Thermal magnetization of the spin-½ Heisenberg antiferromagnet in a field on the hyperhoneycomb lattice at T = 10

The infinite hyperhoneycomb lattice has sites A, B, C and D in each cell (x,y,z). The bonds are A–B, A–B(0,−1,0), A–D(0,0,−1), B–C, C–D, C–D(−1,0,0) and their translates, where a bare letter means cell 0. Each site has Pauli matrices σ = (X, Y, Z), and H is the sum of σᵢ·σⱼ over bonds and −2 Zᵢ over sites. Bound ⟨Z₁⟩, where spin 1 is on A, in any equilibrium state at temperature T = 10 that has all of H's symmetries.

Bounds are rounded outwards (lower ones down, upper ones up), unless marked "about". Gaps come from the printed numbers.

In equilibrium no local operator a can lower the free energy, which gives the energy–entropy balance ⟨a†[H,a]⟩/T ≥ ⟨a†a⟩ ln(⟨a†a⟩/⟨aa†⟩). The right side is convex, and so at least its tangent (1 + t)⟨a†a⟩ − c⟨aa†⟩ whenever c ≥ eᵗ.

Number the nearby sites 2 = B, 3 = B(0,−1,0), 4 = D(0,0,−1), 5 = A(0,1,0), 6 = C. Then [H, X₁] = −2iZ₁Y₂ + 2iY₁Z₂ − 2iZ₁Y₃ + 2iY₁Z₃ − 2iZ₁Y₄ + 2iY₁Z₄ − 4iY₁ and [H, Z₁] = −2iY₁X₂ + 2iX₁Y₂ − 2iY₁X₃ + 2iX₁Y₃ − 2iY₁X₄ + 2iX₁Y₄, and so on. Symmetry, with complex conjugation, reduces the averages needed below to m₁ = ⟨Z₁⟩, m₂ = ⟨X₁X₂⟩, m₃ = ⟨Z₁Z₂⟩, m₄ = ⟨X₁X₄⟩ and m₅ = ⟨Z₁Z₄⟩. Each inequality is scaled to whole numbers.

For a lower bound:
a = X₂ + iY₂ has ⟨a†a⟩ = 2 − 2m₁, ⟨aa†⟩ = 2 + 2m₁ and ⟨a†[H,a]⟩ = −8 + 20m₁ − 8m₂ − 8m₃ − 4m₄ − 4m₅, and with t = 1/4, c = 9/7 gives −51 + 495m₁ − 56m₂ − 56m₃ − 28m₄ − 28m₅ ≥ 0.
As no m exceeds 1 in size, m₁ ≥ −13/55, about −0.236.

For an upper bound:
a = X₂ − iY₂ has ⟨a†a⟩ = 2 + 2m₁, ⟨aa†⟩ = 2 − 2m₁ and ⟨a†[H,a]⟩ = 8 − 4m₁ − 8m₂ − 8m₃ − 4m₄ − 4m₅, and with t = 1/2, c = 5/3 gives 17 − 101m₁ − 12m₂ − 12m₃ − 6m₄ − 6m₅ ≥ 0.
The positive operator (1 + X₁X₃)(1 + Y₁Y₃) gives 1 + 2m₂ − m₃ ≥ 0.
The positive operator (1 − Z₃)(1 − Z₁) gives 1 − 2m₁ + m₃ ≥ 0.
The positive operator (1 − Z₄)(1 − Z₁) gives 1 − 2m₁ + m₅ ≥ 0.
Added with weights 1, 6, 17, 6, these make 46 − 147m₁ − m₃ − 6m₄ ≥ 0. As no m exceeds 1 in size, m₁ ≤ 53/147, about 0.361.

Imposing this for every a on k connected sites, at 12 equally spaced t up to ±0.6875, with stationarity and positive density matrices on k + 1 sites, is a semidefinite program. Gaps are relative to the last interval's midpoint, 0.145.
k | shapes of k sites | unknown averages | m₁ ≥ | m₁ ≤ | gap | time
1 | 1 | 5 | −0.156 | 0.335 | 339% | 0.06 s
2 | 2 | 16 | 0.096 | 0.193 | 67% | 0.2 s
3 | 2 | 93 | 0.110 | 0.180 | 48% | 3 s

At k = 3, the range is [−1.000, 1.000] without the balance inequalities, [0.107, 0.291] with only the negative t, [0.100, 0.180] with only the positive t, and [0.110, 0.183] with four t up to ±0.5625. Leaving out stationarity changes neither end by as much as 0.001. At other temperatures, with the t spaced to suit, it is [0.043, 0.049] at T = 40, [0.076, 0.095] at T = 20, [0.102, 0.315] at T = 5 and [0.014, 0.458] at T = 5/2.